Ground-state bootstrap of a pair of quartic oscillators

On the whole of ℝ², with ħ = 1, H = ½(p_x² + p_y²) + V and
  V = (x² + y²) + 0.25(x⁴ + y⁴) + 0.5(x² − y²)².
Bound the ground energy E₀ on both sides.

Bounds, including derived ones, are rounded outwards (lower ones down, upper ones up). Widths and growth factors come from the printed numbers, and keep two significant digits.

Expanded, V = 0.75x⁴ − x²y² + 0.75y⁴ + x² + y². The ground state is invariant under y → −y, x → −x and (x, y) → (y, x). The partial derivatives of V are
  V_x = 3x³ − 2xy² + 2x
  V_y = −2x²y + 3y³ + 2y
Stationarity, ⟨[H, O]⟩ = 0, gives
  O = xp_x: ⟨p_x²⟩ = 3⟨x⁴⟩ − 2⟨x²y²⟩ + 2⟨x²⟩
So E₀ = ⟨ε⟩, with ε = 2.25x⁴ − 3x²y² + 2.25y⁴ + 2x² + 2y².

Every state has ⟨O†O⟩ ≥ 0, and the ground state also has ⟨O†[H, O]⟩ ≥ 0, as O cannot lower its energy. For O = ∂_x + W, with a polynomial W, these are ⟨P⟩ ≥ 0 and ⟨N⟩ ≥ 0, where
  P = xV_x + W² − W_x, N = ½V_xx − 2WV_x + 0.5|∇W|², and likewise in the other variables.

From below:
  O = ∂_x + 1.5x: P₁ = 3x⁴ − 2x²y² + 4.25x² − 1.5
  O = ∂_y + 1.5y: P₂ = −2x²y² + 3y⁴ + 4.25y² − 1.5
  ε − 0.5P₁ − 0.5P₂ = 0.75x⁴ − x²y² + 0.75y⁴ − 0.125x² − 0.125y² + 1.5
This equals 1.46 + vᵀGv, where the positive pivots of G's Gaussian elimination show that it is a sum of squares:
  v = (y², x², 1), G = [0.75, −0.5, −0.0625; −0.5, 0.75, −0.0625; −0.0625, −0.0625, 0.04], pivots ≈ 0.75, 0.42, 0.0088
Hence E₀ ≥ 1.46.

From above:
  O = ∂_x + 2.3x: N₃ = −13.8x⁴ + 9.2x²y² − 4.7x² − y² + 3.645
  O = ∂_y + 2.3y: N₄ = 9.2x²y² − 13.8y⁴ − x² − 4.7y² + 3.645
  −ε − 0.3N₃ − 0.3N₄ = 1.89x⁴ − 2.52x²y² + 1.89y⁴ − 0.29x² − 0.29y² − 2.187
This equals −2.27 + vᵀGv:
  v = (y², x², 1), G = [1.89, −1.26, −0.145; −1.26, 1.89, −0.145; −0.145, −0.145, 0.083], pivots ≈ 1.9, 1.1, 0.016
Hence E₀ ≤ 2.27.

From below:
  O = ∂_x + 1.6x + 0.49x³ − 0.34xy²: P₅ = 0.2401x⁶ − 0.3332x⁴y² + 0.1156x²y⁴ + 4.568x⁴ − 3.088x²y² + 3.09x² + 0.34y² − 1.6
  O = ∂_x + 1.6x + 0.5x³ − 0.29xy²: N₆ = −3x⁶ + 3.74x⁴y² − 1.16x²y⁴ − 10.475x⁴ + 7.2932x²y² + 0.04205y⁴ + 0.5x² − 1.464y² + 2.28
  O = ∂_y + 1.6y − 0.34x²y + 0.49y³: P₇ = 0.1156x⁴y² − 0.3332x²y⁴ + 0.2401y⁶ − 3.088x²y² + 4.568y⁴ + 0.34x² + 3.09y² − 1.6
  O = ∂_y + 1.6y − 0.29x²y + 0.5y³: N₈ = −1.16x⁴y² + 3.74x²y⁴ − 3y⁶ + 0.04205x⁴ + 7.2932x²y² − 10.475y⁴ − 1.464x² + 0.5y² + 2.28
  ε − 0.6P₅ − 0.0481N₆ − 0.6P₇ − 0.0481N₈ = 0.00024x⁶ + 0.006462x⁴y² + 0.006462x²y⁴ + 0.00024y⁶ + 0.011024895x⁴ + 0.00399416x²y² + 0.011024895y⁴ − 0.0116316x² − 0.0116316y² + 1.700664
This equals 1.695 + Σ vᵀGv:
  v = (y², x², 1), G = [0.011024895, 0.00489708, −0.0058158; 0.00489708, 0.011644895, −0.0064658; −0.0058158, −0.0064658, 0.005664], pivots ≈ 0.011, 0.0095, 0.0010
  v = (xy², x³, x), G = [0.007702, 0.000581, −0.0029; 0.000581, 0.00024, −0.00031; −0.0029, −0.00031, 0.0013], pivots ≈ 0.0077, 2.0×10⁻⁴, 1.7×10⁻⁴
  v = (y³, x²y), G = [0.00024, −0.00062; −0.00062, 0.0053], pivots ≈ 2.4×10⁻⁴, 0.0037
Hence E₀ ≥ 1.695.

Give weight 1 to x and y and weight 2 to each momentum. Both conditions, for all O up to a total weight, and stationarity, for products of two such O, form a semidefinite program in the moments. Its least and greatest ⟨H⟩ bound E₀, and its duals are checked exactly. The width between the bounds is relative to the zero-point energy, E₀ − min V ≈ 1.70.

constraints | free moments | lower | upper | width | seconds
⟨V⟩ with position moments only | 3 | 0 | none | — | 0.02
weight 2, without ⟨O†[H, O]⟩ ≥ 0 | 3 | 1.47 | none | — | 0.02
weight 2 (8 operators) | 3 | 1.47 | 2.19 | 0.42 | 0.05
weight 3 (16 operators) | 6 | 1.7029 | 1.723 | 0.012 | 0.07
weight 4 (30 operators) | 10 | 1.704344 | 1.70458 | 1.4×10⁻⁴ | 0.1
weight 5 (50 operators) | 15 | 1.70435631 | 1.70435651 | 1.2×10⁻⁷ | 0.2

Trial states give E₀ ≤ 1.7064 (Hartree product) and E₀ ≤ 1.70435634 (44 oscillator states a variable). The bootstrap's upper bound passes the first at weight 4.

With constraints left out at weight 4, each bound's distance from the opposite end of the best interval, [1.70435631, 1.70435634], grows by the factor in brackets:

restriction | lower | upper
momenta appear in no product | 1.6994 (×400) | 2.19 (×2200)
no O above weight 2 mixes variables | 1.7022 (×170) | 1.7121 (×35)
⟨O†O⟩ only without momenta | 1.46 (×20000) | 1.741 (×160)
⟨O†[H, O]⟩ ≥ 0 only to weight 3, stationarity kept | 1.7029 (×120) | 1.723 (×83)
⟨O†O⟩ only to weight 3 | 1.7030 (×110) | 1.7087 (×19)

The same constraints bound other means. The further columns are uncertified.

mean of | certified at weight 4 | a loose optimum at weight 2, without ⟨O†[H, O]⟩ ≥ 0 | Hartree product state
x² | [0.26304, 0.26330] | 0.3277 | 0.26
x²y² | [0.07335, 0.07351] | 0.11 | 0.069
x⁴ | [0.19370, 0.19389] | 0.1074 | 0.19
p_x² | [0.96069, 0.96102] | 0.76 | 0.96

The loose optimum has ⟨x⁴⟩/⟨x²⟩² = 1.00, as if |x| took a single value, while the true ratio is in [2.794, 2.803]. The covariance of x² and y² is in [0.00402, 0.00432], so they are correlated. O = x − 0.06x³ + 0.05xy² has zero mean, ⟨O[H, O]⟩ ≤ 0.4689 and ⟨O²⟩ ≥ 0.2477, so E₁ − E₀ ≤ 1.894 (diagonalization gives 1.890).